A four-state model of the quadrupole moment Θ_zz of BeS⁺, bounded by hand

BeS⁺ has a bond of 1.85 Å, with z pointing from Be to S. Take the Coulomb Hamiltonian Ĥ of 7 electrons (12 more are frozen) in 8 orbitals: 5σ² 6σ² 2π³ of Hartree–Fock (ROHF) in cc-pVTZ, and the 4 virtual combinations closest to the ANO-RCC-MB space. A is the quadrupole moment Θ_zz, ½Σq(3z² − r²) over all charges q, about the centre of nuclear charge (in ea₀²).

Keep only the ROHF determinant Φ and the normalized parts 2π² → 3π² of ĤΦ, 6σ → 7σ of AΦ and 6σ 2π → 3π 8σ of ĤΦ. In that order, rounding defines a finite model. With rows separated by semicolons, the energy above Φ's, in 0.01 Eh, is
H = [0, 7, 0, 7; 7, 77, 0, 7; 0, 0, 22, 3; 7, 7, 3, 96],
and A = 13.41 + 0.1B, with
B = [0, 0, 24, 0; 0, −137, 0, 0; 24, 0, −138, 0; 0, 0, 0, −93].
Enclose ⟨B⟩ in the lowest eigenvector ψ of H, whose eigenvalue is E₀. Bounds are rounded outwards.

The bounds on s² and 2sΔ, and the second proof's energy U, are rounded up before they are used. Widths and the percentage come from the printed numbers.

Without its first row and column, H has Gershgorin discs that start at 77 − 7 = 70, 22 − 3 = 19 and 96 − 7 − 3 = 86. By interlacing, its second eigenvalue is at least β = 19. The discs of B give −162 ≤ B ≤ 24. A trial vector with mean energy U and variance σ² is within an angle of ψ whose sine s obeys s² ≤ σ²/(σ² + (β − U)²). If B has mean b and variance Δ² in it, splitting ψ along and across it gives b − 2sΔ − s²(b + 162) ≤ ⟨B⟩ ≤ b + 2sΔ + s²(24 − b).

Φ itself has U = b = 0, σ² = 7² + 7² = 98 and Δ² = 24² = 576. So s² ≤ 98/(98 + 19²) ≈ 0.214, 2sΔ ≤ 22.3, and ⟨B⟩ lies in [−57, 28].

First-order perturbation theory gives (1, −7/77, 0/22, −7/96), and 20 times that rounds to v = (20, −2, 0, −1). Then v·v = 405, Hv = (−21, −21, −3, 30) and Bv = (0, 274, 480, 93), so U = −408/405 ≈ −1.00741, σ² = 1791/405 − U² ≈ 3.4074, b = −641/405 ≈ −1.583 and Δ² = 314125/405 − b² ≈ 773.1. So s² ≤ 3.4074/(3.4074 + 20.007²) ≈ 0.00845, 2sΔ ≤ 5.12, and ⟨B⟩ lies in [−9, 4].

Correcting each entry but the first by its residual over H_ii − U gives (20, −2 + 23/78, 3/23, −1 − 29/97), and 5 times that rounds to v = (100, −9, 1, −6). Then v·v = 10118, Hv = (−105, −35, 4, 64) and Bv = (24, 1233, 2262, 558), so U = −10565/10118 ≈ −1.044179, σ² = 16362/10118 − U² ≈ 0.52681, b = −9783/10118 ≈ −0.967 and Δ² = 6948873/10118 − b² ≈ 685.8. So s² ≤ 0.52681/(0.52681 + 20.044²) ≈ 0.00131, 2sΔ ≤ 1.90, and ⟨B⟩ lies in [−3.1, 1.0].

A second proof needs no gap. If H + λB − L is positive, its mean in ψ gives λ⟨B⟩ ≥ L − E₀ ≥ L − U, with U = −1.0441 from the last v. Each L is just under the lowest eigenvalue of H + λB, found numerically, at the best of 12 round λ of each sign. For λ = 0.02 and L = −1.0806 that matrix is [1.0806, 7, 0.48, 7; 7, 75.3406, 0, 7; 0.48, 0, 20.3206, 3; 7, 7, 3, 95.2206]. Eliminating from the last row up, exactly but shown rounded, leaves [0.56601, 6.48541, 0.25946; 6.48541, 74.82601, −0.22054; 0.25946, −0.22054, 20.22608], then [0.56268, 6.48823; 6.48823, 74.8236], and finally 0.56268 − 6.48823²/74.8236 ≈ 6×10⁻⁵. All pivots are positive, so ⟨B⟩ ≥ (−1.0806 + 1.0441)/0.02 = −1.825.

For λ = −0.02 and L = −1.0402 that matrix is [1.0402, 7, −0.48, 7; 7, 80.7802, 0, 7; −0.48, 0, 25.8002, 3; 7, 7, 3, 98.9002]. Eliminating from the last row up, exactly but shown rounded, leaves [0.54475, 6.50455, −0.69234; 6.50455, 80.28475, −0.21234; −0.69234, −0.21234, 25.7092], then [0.52611, 6.49883; 6.49883, 80.283], and finally 0.52611 − 6.49883²/80.283 ≈ 3×10⁻⁵. All pivots are positive, so ⟨B⟩ ≤ (−1.0402 + 1.0441)/(−0.02) = −0.195.

The second proof's interval is 2.5 times narrower than the first proof's best. Together they put ⟨B⟩ in [−1.825, −0.195], and this model's ⟨A⟩ in [13.2275, 13.3905] ea₀². Diagonalization (uncertified) gives E₀ = −1.0506, a second eigenvalue of 21.9 against β = 19, and ⟨B⟩ = −0.955, of whose size the width is 171%. With all ²B₂ states of these orbitals, ⟨A⟩ would be 12.53; the bounds cover neither the truncation nor the rounding.